Three-spin clusters in a Heisenberg magnet on a graph of eight sites and nine bonds

Site i has spin sᵢ and spin vector Sᵢ (ħ = 1). Enclose the lowest eigenvalue E₀ of
  (a) H = 4S₁·S₂ + S₂·S₃ + 3S₂·S₄ + S₃·S₄ + S₄·S₅ + S₅·S₆ + 3S₅·S₇ + S₆·S₇ + 4S₇·S₈, with all spins 1/2
  (b) H = 4S₁·S₂ + 4S₂·S₃ + 3S₂·S₄ + 4S₃·S₄ + 4S₄·S₅ + 4S₅·S₆ + 2S₅·S₇ + 4S₆·S₇ + 4S₇·S₈, with all spins 1/2
  (c) H = 2S₁·S₂ + S₂·S₃ + 2S₂·S₄ + 2S₃·S₄ + 3S₄·S₅ + 2S₅·S₆ + 2S₅·S₇ + S₆·S₇ + 2S₇·S₈, with all spins 1/2

Bounds are rounded outwards (lower ones down, upper ones up). Percentages come from the rounded numbers as printed.

(a) Giving each term its own lowest eigenvalue, E₀ ≥ −57/4. On the doublets of three spins ½, the swaps 2Sᵢ·Sⱼ + ½ act as reflections in mirrors 60° apart. So a cluster with couplings u, v, w has the levels −(u + v + w)/4 ± R/2, with R² = u² + v² + w² − uv − uw − vw, and a quartet at (u + v + w)/4. Split H into these parts:
  (1/3)S₁·S₂ + (1/6)S₂·S₃ has R² = 1/9 + 1/36 − 1/18 = 1/12, minimum −1/8 − √3/12
  (11/3)S₁·S₂ + (11/6)S₂·S₄ has R² = 121/9 + 121/36 − 121/18 = 121/12, minimum −11/8 − 11√3/12
  (5/6)S₂·S₃ + (5/6)S₂·S₄ + (5/6)S₃·S₄ has R² = 25/36 + 25/36 + 25/36 − 25/36 − 25/36 − 25/36 = 0, minimum −5/8
  (1/3)S₂·S₄ + (2/3)S₄·S₅ has R² = 1/9 + 4/9 − 2/9 = 1/3, minimum −1/4 − √3/6
  (1/6)S₃·S₄ + (1/3)S₄·S₅ has R² = 1/36 + 1/9 − 1/18 = 1/12, minimum −1/8 − √3/12
  S₅·S₆ + S₅·S₇ + S₆·S₇ has R² = 1 + 1 + 1 − 1 − 1 − 1 = 0, minimum −3/4
  2S₅·S₇ + 4S₇·S₈ has R² = 4 + 16 − 8 = 12, minimum −3/2 − √3
The shared terms add up: 1/3 + 11/3 = 4 for S₁·S₂; 1/6 + 5/6 = 1 for S₂·S₃; 11/6 + 5/6 + 1/3 = 3 for S₂·S₄; 5/6 + 1/6 = 1 for S₃·S₄; 2/3 + 1/3 = 1 for S₄·S₅; 1 + 2 = 3 for S₅·S₇. So E₀ ≥ −19/4 − 9√3/4 ≥ −8.6472.

For an upper bound, take 2a + b + c, where a = (1,2)(3,4)(5,6)(7,8), b = (1,2)(3,4)(5,7)(6,8), c = (1,3)(2,4)(5,6)(7,8) are products of singlets (↑↓ − ↓↑)/√2. Between two of them, Sᵢ·Sⱼ is −3/4 or 3/4 times the overlap if their bonds link i to j in an odd or even number of steps, and otherwise 0. So
  ⟨a|H|a⟩ = (3/4)(−4 − 1 − 1 − 4) = −15/2
  ⟨a|b⟩ = 1/2, ⟨a|H|b⟩ = (3/8)(−4 − 1 − 1 − 3 + 1 − 4) = −9/2
  ⟨a|c⟩ = 1/2, ⟨a|H|c⟩ = (3/8)(−4 + 1 − 3 − 1 − 1 − 4) = −9/2
  ⟨b|H|b⟩ = (3/4)(−4 − 1 − 3) = −6
  ⟨b|c⟩ = 1/4, ⟨b|H|c⟩ = (3/16)(−4 + 1 − 3 − 1 − 1 − 3 + 1 − 4) = −21/8
  ⟨c|H|c⟩ = (3/4)(−3 − 1 − 4) = −6
and ⟨H⟩ = [4·(−15/2) + 4·(−9/2) + 4·(−9/2) − 6 + 2·(−21/8) − 6]/[4 + 4·(1/2) + 4·(1/2) + 1 + 2·(1/4) + 1] = −111/14 ≤ −7.9285.

Hence −8.6472 ≤ E₀ ≤ −7.9285, a gap of 9.1% of the trial energy's depth below the spectrum's mean (at 0). Numerically (uncertified) E₀ ≈ −8.0916, so the lower bound has 77% of the slack.

(b) Term by term, E₀ ≥ −99/4. Split H into these parts:
  (7/2)S₁·S₂ + (7/6)S₂·S₃ has R² = 49/4 + 49/36 − 49/12 = 343/36, minimum −7/6 − 7√7/12
  (1/2)S₁·S₂ + (1/6)S₂·S₄ has R² = 1/4 + 1/36 − 1/12 = 7/36, minimum −1/6 − √7/12
  (17/6)S₂·S₃ + (17/6)S₂·S₄ + (17/6)S₃·S₄ has R² = 289/36 + 289/36 + 289/36 − 289/36 − 289/36 − 289/36 = 0, minimum −17/8
  (7/6)S₃·S₄ + (4/3)S₄·S₅ has R² = 49/36 + 16/9 − 14/9 = 19/12, minimum −5/8 − √57/12
  (8/3)S₄·S₅ + 2S₅·S₆ has R² = 64/9 + 4 − 16/3 = 52/9, minimum −7/6 − √13/3
  2S₅·S₆ + 2S₅·S₇ + 2S₆·S₇ has R² = 4 + 4 + 4 − 4 − 4 − 4 = 0, minimum −3/2
  2S₆·S₇ + 4S₇·S₈ has R² = 12, minimum −3/2 − √3
Here 7/2 + 1/2 = 4 for S₁·S₂; 7/6 + 17/6 = 4 for S₂·S₃; 1/6 + 17/6 = 3 for S₂·S₄; 17/6 + 7/6 = 4 for S₃·S₄; 4/3 + 8/3 = 4 for S₄·S₅; 2 + 2 = 4 for S₅·S₆, S₆·S₇. So E₀ ≥ −33/4 − √3 − 2√7/3 − √13/3 − √57/12 ≥ −13.5769.

For an upper bound, take 3a − b, where a = (1,2)(3,4)(5,6)(7,8), b = (1,2)(3,6)(4,5)(7,8). So
  ⟨a|H|a⟩ = (3/4)(−4 − 4 − 4 − 4) = −12
  ⟨a|b⟩ = −1/2, ⟨a|H|b⟩ = (−3/8)(−4 − 4 − 4 − 4 − 4) = 15/2
  ⟨b|H|b⟩ = (3/4)(−4 − 4 − 4) = −9
and ⟨H⟩ = [9·(−12) − 6·(15/2) − 9]/[9 − 6·(−1/2) + 1] = −162/13 ≤ −12.4615.

Hence −13.5769 ≤ E₀ ≤ −12.4615, a gap of 9.0% of the trial energy's depth below the spectrum's mean (at 0). Numerically E₀ ≈ −12.8301, so the lower bound has 67% of the slack.

(c) Term by term, E₀ ≥ −51/4. Split H into these parts:
  2S₁·S₂ + S₂·S₄ has R² = 4 + 1 − 2 = 3, minimum −3/4 − √3/2
  S₂·S₃ + S₂·S₄ + S₃·S₄ has R² = 0, minimum −3/4
  S₃·S₄ + (3/2)S₄·S₅ has R² = 1 + 9/4 − 3/2 = 7/4, minimum −5/8 − √7/4
  (3/2)S₄·S₅ + S₅·S₆ has R² = 9/4 + 1 − 3/2 = 7/4, minimum −5/8 − √7/4
  S₅·S₆ + S₅·S₇ + S₆·S₇ has R² = 0, minimum −3/4
  S₅·S₇ + 2S₇·S₈ has R² = 1 + 4 − 2 = 3, minimum −3/4 − √3/2
Here 1 + 1 = 2 for S₂·S₄, S₃·S₄, S₅·S₆, S₅·S₇; 3/2 + 3/2 = 3 for S₄·S₅. So E₀ ≥ −17/4 − √3 − √7/2 ≥ −7.3050.

For an upper bound, take 3a − 2b, where a = (1,2)(3,4)(5,6)(7,8), b = (1,2)(3,6)(4,5)(7,8). So
  ⟨a|H|a⟩ = (3/4)(−2 − 2 − 2 − 2) = −6
  ⟨a|b⟩ = −1/2, ⟨a|H|b⟩ = (−3/8)(−2 − 2 − 3 − 2 − 2) = 33/8
  ⟨b|H|b⟩ = (3/4)(−2 − 3 − 2) = −21/4
and ⟨H⟩ = [9·(−6) − 12·(33/8) + 4·(−21/4)]/[9 − 12·(−1/2) + 4] = −249/38 ≤ −6.5526.

Hence −7.3050 ≤ E₀ ≤ −6.5526, a gap of 11% of the trial energy's depth below the spectrum's mean (at 0). Numerically E₀ ≈ −6.7010, so the lower bound has 80% of the slack.